Order of two Bloch levels at Γ in a simple cubic lattice with space group Pa3̄

A particle in the infinite continuum has H = −∇² + V, with

V = −C₁ − 0.2 C₂
C₁ = cos x cos y cos z
C₂ = cos(2x + y) − cos(2x − y) + cyclic

Lengths are in units of a/2π and energies of (2πħ/a)²/2m, for a cube of side a. Reciprocal vectors G = (h, j, l) have integer entries, and |G|² = h² + j² + l².

At Bloch vector k = (0, 0, 0), sector A is even under (x, y, z) → (x + π, y, −z + π), and odd under (−x + π, y + π, z) and (x, −y + π, z + π). Sector B is even under (x, −y + π, z + π) and (x + π, y, −z + π), and odd under (−x + π, y + π, z). Bound their lowest levels, E_A and E_B, and Δ = E_B − E_A. “+ cyclic” adds the two images, under x → y → z → x, of all the terms before it in its sum.

Bounds are rounded outwards (lower ones down, upper ones up). Percentages, and bounds on Δ for this V, come from the printed numbers.

Term by term V ≥ −(1×1 + 0.2×6) = −2.2, and subdividing the cell proves V ≥ v = −1.01.

Sector A has symmetrized waves of kinetic energy 1, 2, 2, …, of which 15 are needed.

function | kinetic energy t | mean square
f₁ = cos y | 1 | 1/2
f₂ = cos x cos z | 2 | 1/4
f₃ = sin y sin z | 2 | 1/4
f₄ = sin x sin y cos z | 3 | 1/8
f₅ = cos 2x cos y | 5 | 1/4
f₆ = sin 2x sin z | 5 | 1/4
f₇ = cos y cos 2z | 5 | 1/4
f₈ = cos x cos 2y cos z | 6 | 1/8
f₉ = sin x cos y sin 2z | 6 | 1/8
f₁₀ = sin 2x sin 2y | 8 | 1/4
f₁₁ = cos 2x cos y cos 2z | 9 | 1/8
f₁₂ = cos x sin 2y sin 2z | 9 | 1/8
f₁₃ = sin 3y sin z | 10 | 1/4
f₁₄ = sin 3x sin y cos z | 11 | 1/8
f₁₅ = sin 2x sin 3z | 13 | 1/4

C₁f₁ = (1/2) f₂ + (1/2) f₈
C₂f₁ = −f₃ − 2 f₉ − f₁₀ − f₁₃
Vf₁ = −0.5 f₂ + 0.2 f₃ − 0.5 f₈ + 0.4 f₉ + 0.2 f₁₀ + 0.2 f₁₃
C₁f₂ = (1/4) f₁ + (1/4) f₅ + (1/4) f₇ + (1/4) f₁₁
C₂f₂ = −f₄ − (1/2) f₆ − f₁₂ − f₁₄ − (1/2) f₁₅
Vf₂ = −0.25 f₁ + 0.2 f₄ − 0.25 f₅ + 0.1 f₆ − 0.25 f₇ − 0.25 f₁₁ + 0.2 f₁₂ + 0.2 f₁₄ + 0.1 f₁₅

So f₁ has energy θ = 1, and squared couplings (after normalization) w₂ = 0.5²/2 = 0.125, w₃ = 0.2²/2 = 0.02, w₈ = 0.5²/4 = 0.0625, w₉ = 0.4²/4 = 0.04, w₁₀ = 0.2²/2 = 0.02 and w₁₃ = 0.2²/2 = 0.02. Orthogonal to f₁ and f₂, H ≥ t + v ≥ 2 − 1.01 = 0.99. So E = 0.77 is a lower bound if the Schur complement of H − E on f₁ and f₂ is nonnegative. Each other function lowers that by at most the product of its couplings over t + v − E, which leaves 1/2 × [[a, b], [b, c]], with
a = 0.23 − 0.02/0.22 − 0.1025/4.22 − 0.02/6.22 − 0.02/8.22 ≥ 0.1091
c = 0.615 − 0.01/1.22 − 0.0675/3.22 − 0.025625/7.22 − 0.01/9.22 − 0.005/11.22 ≥ 0.5807
b = −0.25
As a > 0 and ac ≥ b², E_A ≥ 0.77. From above, f₁ + u f₂ has energy (1 − 0.5 u + u²)/(1 + 0.5 u²), and u = 0.45 gives E_A ≤ 0.888.

Sector B starts at t = 1, 2, 3, …, of which 15 are needed.

function | t | mean square
g₁ = sin y | 1 | 1/2
g₂ = cos y sin z | 2 | 1/4
g₃ = sin x cos y cos z | 3 | 1/8
g₄ = sin 2x | 4 | 1/2
g₅ = cos x sin 2z | 5 | 1/4
g₆ = sin y cos 2z | 5 | 1/4
g₇ = cos x sin 2y cos z | 6 | 1/8
g₈ = sin x sin y sin 2z | 6 | 1/8
g₉ = sin 2x cos 2y | 8 | 1/4
g₁₀ = sin 2x sin 2y sin z | 9 | 1/8
g₁₁ = cos x cos 2y sin 2z | 9 | 1/8
g₁₂ = sin 3y | 9 | 1/2
g₁₃ = cos 3y sin z | 10 | 1/4
g₁₄ = sin x cos y cos 3z | 11 | 1/8
g₁₅ = sin 3y cos 2z | 13 | 1/4

C₁g₁ = (1/2) g₇
C₂g₁ = −g₂ − g₄ − 2 g₈ + g₉ + g₁₃
Vg₁ = 0.2 g₂ + 0.2 g₄ − 0.5 g₇ + 0.4 g₈ − 0.2 g₉ − 0.2 g₁₃
C₁g₂ = (1/4) g₅ + (1/4) g₁₁
C₂g₂ = −(1/2) g₁ − g₃ + (1/2) g₆ − g₁₀ − (1/2) g₁₂ + g₁₄ + (1/2) g₁₅
Vg₂ = 0.1 g₁ + 0.2 g₃ − 0.25 g₅ − 0.1 g₆ + 0.2 g₁₀ − 0.25 g₁₁ + 0.1 g₁₂ − 0.2 g₁₄ − 0.1 g₁₅

Here θ = 1, and w₂ = 0.2²/2 = 0.02, w₄ = 0.2² = 0.04, w₇ = 0.5²/4 = 0.0625, w₈ = 0.4²/4 = 0.04, w₉ = 0.2²/2 = 0.02 and w₁₃ = 0.2²/2 = 0.02. Keeping g₁ and g₂, with E = 0.929 below 3 − 1.01:
a = 0.071 − 0.04/2.061 − 0.1025/4.061 − 0.02/6.061 − 0.02/8.061 ≥ 0.0205
c = 0.5355 − 0.01/1.061 − 0.03625/3.061 − 0.035625/7.061 − 0.01/9.061 − 0.005/11.061 ≥ 0.5076
b = 0.1
As a > 0 and ac ≥ b², E_B ≥ 0.929. From above, g₁ + u g₂ has energy (1 + 0.2 u + u²)/(1 + 0.5 u²), and u = −0.2 gives E_B ≤ 0.981.

So far 0.041 ≤ Δ ≤ 0.211, which already puts A lower. Now let P project on a sector's n functions of least kinetic energy, listed above or not. Ritz's upper bound ignores the rest. Schur's lower bound keeps the couplings to them, but lowers V to −1.01 among them. Aronszajn's lowers W = V + 1.01 ≥ 0 to WP(PWP)⁻¹PW, and also bounds the second level, which Temple's inequality needs.

sector | n | Ritz (upper) | Schur | Aronszajn | Temple | (upper − best lower)/splitting | time
A | 1 | 1.00 | 0.59 | 0.67 | no bound | 340% | 4 ms
A | 3 | 0.872 | 0.839 | 0.840 | 0.711 | 33% | 4 ms
A | 7 | 0.869 | 0.839 | 0.841 | 0.736 | 29% | 5 ms
A | 19 | 0.84542 | 0.84499 | 0.84500 | 0.84138 | 0.43% | 6 ms
A | 43 | 0.845047 | 0.845034 | 0.845034 | 0.844843 | 0.013% | 11 ms
A | 100 | 0.84503534 | 0.84503533 | 0.84503532 | 0.84503504 | 1.0×10⁻⁵% | 28 ms
B | 1 | 1.00 | 0.82 | 0.84 | −0.74 | 165% | 5 ms
B | 3 | 0.981 | 0.930 | 0.932 | 0.792 | 50% | 5 ms
B | 7 | 0.968 | 0.936 | 0.937 | 0.823 | 32% | 5 ms
B | 16 | 0.9444 | 0.9418 | 0.9418 | 0.9236 | 2.7% | 6 ms
B | 38 | 0.942100 | 0.942086 | 0.942086 | 0.941878 | 0.014% | 10 ms
B | 86 | 0.94208737 | 0.94208734 | 0.94208734 | 0.94208686 | 3.1×10⁻⁵% | 23 ms

Hence 0.09705200 ≤ Δ ≤ 0.09705204, and A is lower. Among all the levels at this k (uncertified), E_A is shared by bands 2 to 4 and E_B is shared by bands 5 to 7.

First-order perturbation theory gives Δ = 0, missing the splitting. Second order gives 1 − 0.145/1 − 0.1025/5 − 0.02/7 − 0.02/9 ≈ 0.8294 for A, which is provably too low, by about 16% of |Δ|. For B it gives 1 − 0.02/1 − 0.04/3 − 0.1025/5 − 0.02/7 − 0.02/9 ≈ 0.9411, which is provably too low, by about 1.0% of |Δ|.

With λV in place of V, the two unrounded second-order sums predict Δ ≈ 0.1117 λ².

λ | predicted | certified Δ
−1 | 0.112 | [0.0970, 0.0971]
0.25 | 0.00698 | [0.00690, 0.00691]
0.5 | 0.0279 | [0.0268, 0.0269]
1 | 0.112 | [0.0970, 0.0971]
2 | 0.447 | [0.297, 0.298]
4 | 1.79 | [0.737, 0.738]